The anatomy of a DQG certificate for triplet NS⁻, (8e, 10o)

The bond length is set to 1.61 Å. H is the Coulomb Hamiltonian of 8 electrons in the 10 natural orbitals of a ³A₂ CASSCF/cc-pVTZ solution, with 8 inner orbitals (6 a₁, 1 b₁, 1 b₂) kept full. This finite model is defined by its integrals in double precision, and its lower bounds say nothing about the continuum.

Orbitals (C2v labels; main atomic weights; outer means beyond the valence shells):
1 (b₁), 2 (b₂): π; S 3p 74%, N 2p 25%
3 (a₁): σ; S 3p 48%, N 2p 45%
4 (b₁), 5 (b₂): π*; N 2p 72%, S 3p 25%
6 (a₁): σ*; S 3p 46%, N 2p 30%
7 (b₁), 8 (b₂): outer S dπ
9 (a₁), 10 (a₂): outer S dδ

The determinant Φ with occupations |2221100000⟩ and unpaired spins up lies at −451.9616 hartree. E is H's lowest triplet eigenvalue, in millihartree (mEh) from there, and −E will be called the correlation energy. Which spin and symmetry blocks of the D, Q and G conditions carry the lower bound, and which squares hold its slack?

Energy bounds are rounded outwards (lower ones down, upper ones up). The gaps and percentages that follow come from the printed numbers, except the channels' shares in Φ and Ψ, which are rounded to add up to 100%.

⟨H⟩ is linear in the one- and two-electron density matrices (the moments), so its minimum under conditions that every state obeys is a lower bound, here certified in interval arithmetic. The minimizing moments are called the optimum. With annihilators a, occupations n = a†a and their total N, ⟨B†B⟩ ≥ 0 for any linear combination B of monomials aa (D), a†a† (Q) or a†a (G). For aaa (T1) or a†aa (T2), the three-electron terms cancel in ⟨B†B + BB†⟩ ≥ 0. T2′ is ⟨B†B + CC†⟩ ≥ 0, where C is of type a†aa and B adds single annihilators to it. The moments are averaged over the triplet (Φ's and Ψ's below, too), and obey the sum rules ⟨S²⟩ = 2 and ⟨X(N − 8)⟩ = 0 for X = 1 or a†a. So the 8 electrons form 9 singlet and 19 triplet pairs, and the 12 holes 20 and 46. The singlet operators are P(p,q) = (a_p↑a_q↓ + a_q↑a_p↓)/√2, P(p,p) = a_p↑a_p↓ and C(p,q) = (a†_p↑a_q↑ + a†_p↓a_q↓)/√2, and the triplets are represented by R(p,q) = a_p↑a_q↑ and M(p,q) = a†_p↑a_q↓. Each condition thus splits into a singlet and a triplet channel, which are matrices with a row for each operator.

Full CI (5,220 ³A₂ functions) gives a state Ψ with the leading weights |2221100000⟩ 0.923, |2201120000⟩ 0.0067, |1212110000⟩ 0.0065, |2111210000⟩ 0.0065, |1221101000⟩ 0.0062, |2121100100⟩ 0.0062 and occupations 1.958, 1.958, 1.956, 1.008, 1.008, 0.042, 0.019, 0.019, 0.016, 0.016. Ψ proves E ≤ −121.372 and is numerically exact, so a lower bound's gap to that is its own slack. DQG gives E ≥ −159.0 in 0.4 s, a gap of 37.628 mEh, or 31% of the correlation energy.

The multipliers found write H − L = Σ w B†B, with L the bound and w ≥ 0 in mEh, up to the sum rules and the spin average. So in Φ the squares add up to −L = 159 mEh. These are the largest, with the leading terms of each normalized B (all such details are uncertified).
block | terms of B that annihilate Φ | its other terms | w | ⟨B†B⟩ in Φ | product
G singlet A₁ | 0.51 C(3,6) − 0.37 C(4,7) + 0.37 C(5,8) + … | −0.16 C(4,1) − 0.16 C(5,2) + 0.14 C(4,4) + 0.14 C(5,5) − 0.12 C(7,4) + … | 1449 | 0.053 | 76.8
G singlet B₁ | 0.54 C(1,9) + 0.54 C(2,10) + 0.38 C(3,7) + … | 0.09 C(9,1) + 0.09 C(10,2) + 0.07 C(7,3) + 0.06 C(4,3) + 0.05 C(9,4) + … | 707 | 0.028 | 19.8
G singlet B₂ | 0.54 C(1,10) − 0.54 C(2,9) − 0.38 C(3,8) + … | −0.09 C(9,2) + 0.09 C(10,1) − 0.07 C(8,3) + 0.06 C(5,3) − 0.05 C(9,5) + … | 707 | 0.028 | 19.8
G singlet A₁ | 0.69 C(1,7) − 0.69 C(2,8) − 0.12 C(3,6) + … | 0.10 C(7,1) − 0.10 C(8,2) + 0.06 C(4,4) + 0.06 C(5,5) − 0.02 C(1,1) + … | 391 | 0.019 | 7.43
That is 78% of the sum.

In Ψ they add up to the gap, and the bound would be exact if every B annihilated Ψ. These are the largest there.
block | terms of B that annihilate Φ | its other terms | w | ⟨B†B⟩ in Ψ | product
G singlet A₁ | 0.51 C(3,6) − 0.37 C(4,7) + 0.37 C(5,8) + … | −0.16 C(4,1) − 0.16 C(5,2) + 0.14 C(4,4) + 0.14 C(5,5) − 0.12 C(7,4) + … | 1449 | 0.0024 | 3.48
G singlet A₁ | 0.69 C(1,7) − 0.69 C(2,8) − 0.12 C(3,6) + … | 0.10 C(7,1) − 0.10 C(8,2) + 0.06 C(4,4) + 0.06 C(5,5) − 0.02 C(1,1) + … | 391 | 0.0055 | 2.15
G singlet B₁ | 0.54 C(1,9) + 0.54 C(2,10) + 0.38 C(3,7) + … | 0.09 C(9,1) + 0.09 C(10,2) + 0.07 C(7,3) + 0.06 C(4,3) + 0.05 C(9,4) + … | 707 | 0.0026 | 1.84
G singlet B₂ | 0.54 C(1,10) − 0.54 C(2,9) − 0.38 C(3,8) + … | −0.09 C(9,2) + 0.09 C(10,1) − 0.07 C(8,3) + 0.06 C(5,3) − 0.05 C(9,5) + … | 707 | 0.0026 | 1.84
That is 25% of the sum.

Each channel's share of those two sums, over all its squares before rounding, and the bound without it:
channel | rows | in Φ | in Ψ | E ≥ without it | factor on the gap
D singlet | 55 | 8% | 11% | −174.8 | ×1.42
D triplet | 45 | 1% | 17% | −166.9 | ×1.21
Q singlet | 55 | 3% | 7% | −166.7 | ×1.20
Q triplet | 45 | < 1% | 1% | −159.0 | ×1.00
G singlet | 100 | 80% | 48% | −1130 | ×26.8
G triplet | 100 | 8% | 16% | −166.6 | ×1.20

Without the G singlet, the optimum violates G, for example on orbitals 1, 2 [π], 3 [σ], 4, 5 [π*] and 6 [σ*]. Take B₁ = a†₄↑a₁↑, B₂ = a†₅↑a₂↑ and B₃ = a†₃↑a₆↑.
rounded mean of | Ψ | optimum
B₁†B₁ = n₁↑(1−n₄↑) = n₁↑ − n₁↑n₄↑ | 0.490 | 0.429
B₂†B₂ = n₂↑(1−n₅↑) = n₂↑ − n₂↑n₅↑ | 0.490 | 0.429
B₃†B₃ = (1−n₃↑)n₆↑ = n₆↑ − n₃↑n₆↑ | 0.018 | 0.178
B₁†B₂ = a†₁↑a₄↑a†₅↑a₂↑ = −a†₁↑a†₅↑a₄↑a₂↑ | 0.005 | 0.000
B₁†B₃ = a†₁↑a₄↑a†₃↑a₆↑ = a†₁↑a†₃↑a₆↑a₄↑ | 0.028 | 0.264
B₂†B₃ = a†₂↑a₅↑a†₃↑a₆↑ = a†₂↑a†₃↑a₆↑a₅↑ | 0.028 | 0.264
For B = B₁ + B₂ − 2B₃, the last column gives ⟨B†B⟩ = 0.429 + 0.429 + 4×0.178 + 2×0.000 − 4×0.264 − 4×0.264 = −0.542, against 0.838 in Ψ.

Without the D singlet, the optimum violates D, for example on orbitals 4 [π*] and 7 [outer S dπ]. Take B₁ = a₄↓a₄↑ and B₂ = a₇↓a₇↑.
rounded mean of | Ψ | optimum
B₁†B₁ = n₄↑n₄↓ | 0.016 | 0.016
B₂†B₂ = n₇↑n₇↓ | 0.001 | 0.003
B₁†B₂ = a†₄↑a†₄↓a₇↓a₇↑ | −0.001 | −0.034
In the last column the cross term's size exceeds the Cauchy–Schwarz limit √(0.016×0.003) = 0.007. For B = B₁ + B₂, ⟨B†B⟩ = 0.016 + 0.003 − 2×0.034 = −0.049, against 0.015 in Ψ.

Without the D triplet, the optimum violates D, for example on orbitals 1, 2 [π] and 9, 10 [outer S dδ]. Take B₁ = a₁₀↑a₂↑ and B₂ = a₉↑a₁↑.
rounded mean of | Ψ | optimum
B₁†B₁ = n₂↑n₁₀↑ | 0.004 | 0.001
B₂†B₂ = n₁↑n₉↑ | 0.004 | 0.001
B₁†B₂ = a†₂↑a†₁₀↑a₉↑a₁↑ | 0.002 | 0.006
In the last column the cross term's size exceeds the Cauchy–Schwarz limit √(0.001×0.001) = 0.001. For B = B₁ − B₂, ⟨B†B⟩ = 0.001 + 0.001 − 2×0.006 = −0.010, against 0.004 in Ψ.

Without the Q singlet, the optimum violates Q, for example on orbitals 1 [π] and 4 [π*]. Take B₁ = a†₁↑a†₁↓ and B₂ = a†₄↑a†₄↓.
rounded mean of | Ψ | optimum
B₁†B₁ = (1−n₁↑)(1−n₁↓) = 1 − n₁↑ − n₁↓ + n₁↑n₁↓ | 0.005 | 0.006
B₂†B₂ = (1−n₄↑)(1−n₄↓) = 1 − n₄↑ − n₄↓ + n₄↑n₄↓ | 0.008 | −0.005
B₁†B₂ = a₁↓a₁↑a†₄↑a†₄↓ = a†₄↑a†₄↓a₁↓a₁↑ | 0.000 | −0.067
The last column's −0.005 for B₂ is already impossible, and the cross term makes it worse. For B = B₁ + B₂, ⟨B†B⟩ = 0.006 − 0.005 − 2×0.067 = −0.133, against 0.013 in Ψ.

Without the G triplet, the optimum violates G, for example on orbitals 3 [σ] and 6 [σ*]. Take B₁ = a†₆↑a₆↓ and B₂ = a†₃↑a₃↓.
rounded mean of | Ψ | optimum
B₁†B₁ = (1−n₆↑)n₆↓ = n₆↓ − n₆↑n₆↓ | 0.013 | 0.007
B₂†B₂ = (1−n₃↑)n₃↓ = n₃↓ − n₃↑n₃↓ | 0.014 | 0.005
B₁†B₂ = a†₆↓a₆↑a†₃↑a₃↓ = a†₃↑a†₆↓a₆↑a₃↓ | −0.009 | −0.010
In the last column the cross term's size exceeds the Cauchy–Schwarz limit √(0.007×0.005) = 0.006. For B = B₁ + B₂, ⟨B†B⟩ = 0.007 + 0.005 − 2×0.010 = −0.008, against 0.009 in Ψ.

Dropping a single symmetry block of G gives these lower bounds, and factors on the gap.
symmetry | rows | singlet | triplet
A₁ | 28 | −972 (×22.6) | −165.0 (×1.16)
A₂ | 24 | −164.1 (×1.14) | −159.1 (×1.00)
B₁ | 24 | −234.6 (×3.01) | −160.1 (×1.03)
B₂ | 24 | −234.6 (×3.01) | −160.1 (×1.03)

Adding three-index channels to DQG, one at a time:
added | rows | E ≥ | gap closed | seconds
T1 doublet | 330 | −144.9 | 37% | 0.8
T1 quartet | 120 | −157.0 | 5.3% | 0.4
T2′ doublet | 1010 | −123.365 | 95% | 5.4
T2′ quartet | 450 | −147.4 | 31% | 1.1
all four | 1910 | −123.363 | 95% | 7.5